Proving Temple's hypothesis for ¹Σ⁺, ³Σ⁺ and ³Π in CH₂⁶⁺ (line, R = 1.5 bohr)

Two electrons move in the continuum around fixed nuclei: C, H(1) and H(2) lie on a line in that order, with spacing R, where R = 1.5. In atomic units Ĥ = h₁ + h₂ + 1/r₁₂, with h = −∇²/2 − 6/r_C − 1/r_H(1) − 1/r_H(2). Energies omit the nuclear repulsion, 1/1.5 + 6/1.5 + 6/3 ≈ 6.667. The point group is C∞v, of whose rotations about the z axis only multiples of 45° are used to sort the states. In each of the sectors ¹Σ⁺ (totally symmetric), ³Σ⁺ and ³Π (transforming like x), the levels are E₀ ≤ E₁ ≤ …, with each multiplet counted once. How much repulsion must a bound on E₁ keep for Temple's inequality to bound E₀?

Bounds are rounded outwards (lower ones and ρ down, upper ones up). Gaps and widths come from the printed numbers, and the gaps are rounded up.

For a normalized ψ of K symmetrized correlated Gaussians, λ = ⟨Ĥ⟩ is an upper bound and r = (Ĥ − λ)ψ is the residual. If λ < ρ ≤ E₁, then (Ĥ − E₀)(Ĥ − ρ) ≥ 0, which gives Temple's E₀ ≥ λ − ‖r‖²/(ρ − λ). Even with half its kinetic energy, h is certified to stay above −40. So with T the electrons' kinetic energy and any s > 0, Ĥ + c ≥ (T + s)/2 for c = 80 + s/2. Dividing the product by Ĥ + c discounts the residual's short wavelengths, and gives the weighted bound E₀ ≥ λ − μ(ρ + c)/(ρ − λ) for a certified μ ≥ 2⟨r|(T + s)⁻¹|r⟩. Both norms are rounded up far enough to cover the rounding of λ.

The states of h below −1.42 are counted by the eigenvalues above 1 of its Birman–Schwinger kernel. Expanding that in 1950 Sturmians, with a bound on the rest, shows that eigenvalue number 33 is at most 0.983, so there are only 32: 12×σ + 6×π + 3×δ + φ. Gaussian orbitals |i⟩ approximate those, and 3×π + 6×σ + δ more, marked °, allow for correlation. Bounds on their residuals prove h ≥ Σ eᵢ|i⟩⟨i| − 1.42(1 − P), where P projects on all 46. These are the main ones used below, with their radius about the centre of charge, their mean inverse distance from each kind of centre (which shows where they sit) and their e:

orbital | √⟨r²⟩ | ⟨1/r_C⟩ | ⟨1/r_H(1)⟩ | ⟨1/r_H(2)⟩ | e
1σ | 0.630 | 6.00 | 0.67 | 0.33 | −19.007
2σ | 0.833 | 1.40 | 1.10 | 0.43 | −5.904
1π | 1.04 | 1.51 | 0.64 | 0.33 | −5.458
3σ | 1.35 | 1.53 | 0.50 | 0.29 | −5.279
4σ | 1.5 | 0.78 | 1.35 | 0.74 | −3.826
2π | 1.6 | 0.71 | 0.75 | 0.44 | −3.089
3π | 2.2 | 0.70 | 0.42 | 0.27 | −2.668
6σ | 2.4 | 0.56 | 0.68 | 1.08 | −2.584
7σ | 2.5 | 0.70 | 0.34 | 0.23 | −2.559
4π | 2.5 | 0.47 | 0.53 | 0.53 | −2.057
5π | 3.1 | 0.42 | 0.44 | 0.31 | −1.805
11σ | 4.2 | 0.41 | 0.24 | 0.18 | −1.532
7π° | 1.8 | 1.40 | 0.55 | 0.33 | −0.928
14σ° | 1.9 | 1.13 | 1.44 | 0.40 | −0.374
15σ° | 2.2 | 1.17 | 0.92 | 0.32 | −0.285
17σ° | 0.77 | 4.47 | 0.70 | 0.34 | 10.047

Without repulsion a configuration has its bare energy, the sum of its e. A state with an electron outside P is only known to lie above −19.007 − 1.42 = −20.427, a ceiling on every bound from these orbitals. Bazley's projection restores part of the repulsion: by Cauchy–Schwarz, 1/r₁₂ is at least the operator that is (Q r₁₂ Q)⁻¹ on a set Q of configurations and 0 elsewhere, so that replacement lowers every level. A bound is set either by an eigenvalue of the matrix inside Q or by something left outside. Q starts from the lowest two configurations. Each later step adds the lowest one outside if that holds the bound down, and otherwise the one that gains most at that step. The first few give a certificate: with their bare energies D on a diagonal and a rounded matrix M ≥ Q r₁₂ Q, completing squares in D + M⁻¹ − x leaves as many negative ones as there are eigenvalues below x. That is done with the exact M⁻¹ and shown rounded, without terms under 0.0005, and rounding M and x can leave it a little below the table's row for the same configurations. The conclusions use each table's last row, and not these short certificates. Each table also shows how far below λ the two bounds on E₀ fall with that ρ, rounded up.

¹Σ⁺ has 18·19/2 (σ⊗σ) + 9·10/2 (π⊗π) + 4·5/2 (δ⊗δ) + 1·2/2 (φ⊗φ) = 227 configurations. With K = 64 (4.0 s), λ = −34.4077094, ‖r‖² = 8.84, s = 20, c = 90 and μ = 7.52×10⁻⁶.

added to Q | its bare energy | ρ set by | ρ | ρ − λ | Temple gap | weighted gap
nothing |  | 1σ 2σ | −24.911 | 9.4967094 | 0.931 | 0.0000516
(1σ)² | −19.007 − 19.007 = −38.014 | 1σ 2σ | −24.911 | 9.4967094 | 0.931 | 0.0000516
1σ 2σ | −19.007 − 5.904 = −24.911 | 1σ 3σ | −24.286 | 10.1217094 | 0.874 | 0.0000489
1σ 3σ | −19.007 − 5.279 = −24.286 | Q's matrix | −23.881 | 10.5267094 | 0.840 | 0.0000473
1σ 4σ | −19.007 − 3.826 = −22.833 | Q's matrix | −23.844 | 10.5637094 | 0.837 | 0.0000471
1σ 6σ | −19.007 − 2.584 = −21.591 | Q's matrix | −23.827 | 10.5807094 | 0.836 | 0.0000471
1σ 17σ° | −19.007 + 10.047 = −8.960 | Q's matrix | −23.817 | 10.5907094 | 0.835 | 0.0000470
all 227 |  | Q's matrix | −23.691 | 10.7167094 | 0.825 | 0.0000466

Dropping the repulsion already gives ρ > λ. For the first three, with x = −23.883:

rows of M | rows of M⁻¹, to four decimals | diagonal of D + M⁻¹ − x
0.366  −0.065  −0.082 | 2.8137  0.1673  0.2311 | −11.3173
−0.065  0.984  0.079 | 0.1673  1.0331  −0.0722 | 0.0051
−0.082  0.079  0.941 | 0.2311  −0.0722  1.0889 | 0.6859

The quadratic form is about −11.317(v₁ − 0.015v₂ − 0.020v₃)² + 0.691(v₃ − 0.100v₂)² + 0.0007v₂². Outside Q nothing is below 1σ 4σ at −22.833, so E₁ ≥ −23.883, against the table's −23.881.

³Σ⁺ has 18·17/2 (σ⊗σ) + 9·8/2 (π⊗π) + 4·3/2 (δ⊗δ) = 195 configurations. With K = 256 (40 s), λ = −23.78937, ‖r‖² = 6.36, s = 20, c = 90 and μ = 1.22×10⁻⁵.

added to Q | its bare energy | ρ set by | ρ | ρ − λ | Temple gap | weighted gap
nothing |  | 1σ 3σ | −24.286 | −0.49663 | no bound | no bound
1σ 2σ | −19.007 − 5.904 = −24.911 | Q's matrix | −23.924 | −0.13463 | no bound | no bound
1σ 3σ | −19.007 − 5.279 = −24.286 | Q's matrix | −23.242 | 0.54737 | 11.7 | 0.00149
1σ 7σ | −19.007 − 2.559 = −21.566 | Q's matrix | −23.211 | 0.57837 | 11.0 | 0.00141
1σ 15σ° | −19.007 − 0.285 = −19.292 | Q's matrix | −23.195 | 0.59437 | 10.8 | 0.00138
1σ 11σ | −19.007 − 1.532 = −20.539 | Q's matrix | −23.177 | 0.61237 | 10.4 | 0.00134
1σ 14σ° | −19.007 − 0.374 = −19.381 | Q's matrix | −23.168 | 0.62137 | 10.3 | 0.00132
all 195 |  | Q's matrix | −23.106 | 0.68337 | 9.31 | 0.00120

In this order it takes two configurations to lift ρ above λ. For the first three, with x = −23.213:

rows of M | rows of M⁻¹, to four decimals | diagonal of D + M⁻¹ − x
1.014  −0.065  −0.015 | 0.9910  0.0711  0.0166 | −0.7070
−0.065  0.969  −0.271 | 0.0711  1.0766  0.1424 | 0.0036
−0.015  −0.271  2.056 | 0.0166  0.1424  0.5053 | 2.1523

The quadratic form is about 2.152(v₃ + 0.008v₁ + 0.066v₂)² − 0.707(v₁ − 0.099v₂)² + 0.0011v₂². Outside Q nothing is below 1σ 4σ at −22.833, so E₁ ≥ −23.213, against the table's −23.211.

³Π has 18·9 (σ⊗π) + 9·4 (π⊗δ) + 4·1 (δ⊗φ) = 202 configurations. With K = 128 (17 s), λ = −23.16887, ‖r‖² = 7.23, s = 20, c = 90 and μ = 4.04×10⁻⁵. This ψ also reaches ³Φ, which Bazley's bound puts above −20.427.

added to Q | its bare energy | ρ set by | ρ | ρ − λ | Temple gap | weighted gap
nothing |  | 1σ 2π | −22.096 | 1.07287 | 6.74 | 0.00256
1σ 1π | −19.007 − 5.458 = −24.465 | 1σ 2π | −22.096 | 1.07287 | 6.74 | 0.00256
1σ 2π | −19.007 − 3.089 = −22.096 | 1σ 3π | −21.675 | 1.49387 | 4.84 | 0.00185
1σ 3π | −19.007 − 2.668 = −21.675 | Q's matrix | −21.511 | 1.65787 | 4.37 | 0.00167
1σ 4π | −19.007 − 2.057 = −21.064 | Q's matrix | −21.498 | 1.67087 | 4.33 | 0.00166
1σ 7π° | −19.007 − 0.928 = −19.935 | Q's matrix | −21.483 | 1.68587 | 4.29 | 0.00165
1σ 5π | −19.007 − 1.805 = −20.812 | Q's matrix | −21.469 | 1.69987 | 4.26 | 0.00163
all 202 |  | Q's matrix | −21.454 | 1.71487 | 4.22 | 0.00162

Dropping the repulsion already gives ρ > λ. For the first three, with x = −21.512:

rows of M | rows of M⁻¹, to four decimals | diagonal of D + M⁻¹ − x
0.890  −0.163  −0.224 | 1.1746  0.0984  0.1311 | −1.7784
−0.163  1.755  0.143 | 0.0984  0.5816  −0.0322 | −0.0024
−0.224  0.143  1.899 | 0.1311  −0.0322  0.5445 | 0.3815

The quadratic form is about −1.778(v₁ − 0.055v₂ − 0.074v₃)² + 0.391(v₃ − 0.064v₂)² + 0.0014v₂². Outside Q nothing is below 1σ 4π at −21.064, so E₁ ≥ −21.512, against the table's −21.511.

Below, E₀ is enclosed by λ and the smallest gap. Separate Ritz calculations bound E₁ from above. The width of E₀'s enclosure is given relative to the ionization energy (the ion's ground energy, from a separate trial function, less this level's upper bound: −19.001 + 34.407 = 15.406 for ¹Σ⁺, −19.001 + 23.789 = 4.788 for ³Σ⁺, −19.001 + 23.168 = 4.167 for ³Π).

sector | leading configurations of E₀ → E₁ (uncertified) | E₀ | width | E₁ | E₁ − E₀
¹Σ⁺ | (1σ)² (99%) → 1σ 2σ (93%) | [−34.4077560, −34.4077094] | 0.00030% | [−23.691, −23.653] | [10.716, 10.755]
³Σ⁺ | 1σ 2σ (95%) → 1σ 3σ (96%) | [−23.79057, −23.78937] | 0.025% | [−23.106, −23.088] | [0.683, 0.703]
³Π | 1σ 1π (97%) → 1σ 2π (94%) | [−23.17049, −23.16887] | 0.039% | [−21.454, −21.429] | [1.714, 1.742]

The second Ritz value of ψ's Gaussians, −23.053 in ¹Σ⁺ and −21.375 in ³Π, is above E₁ and would be a false ρ. The lowest triplet is ³Σ⁺, as the same methods give ³Π ≥ −23.17049, ³Δ ≥ −21.172 and at least −20.427 in every other sector.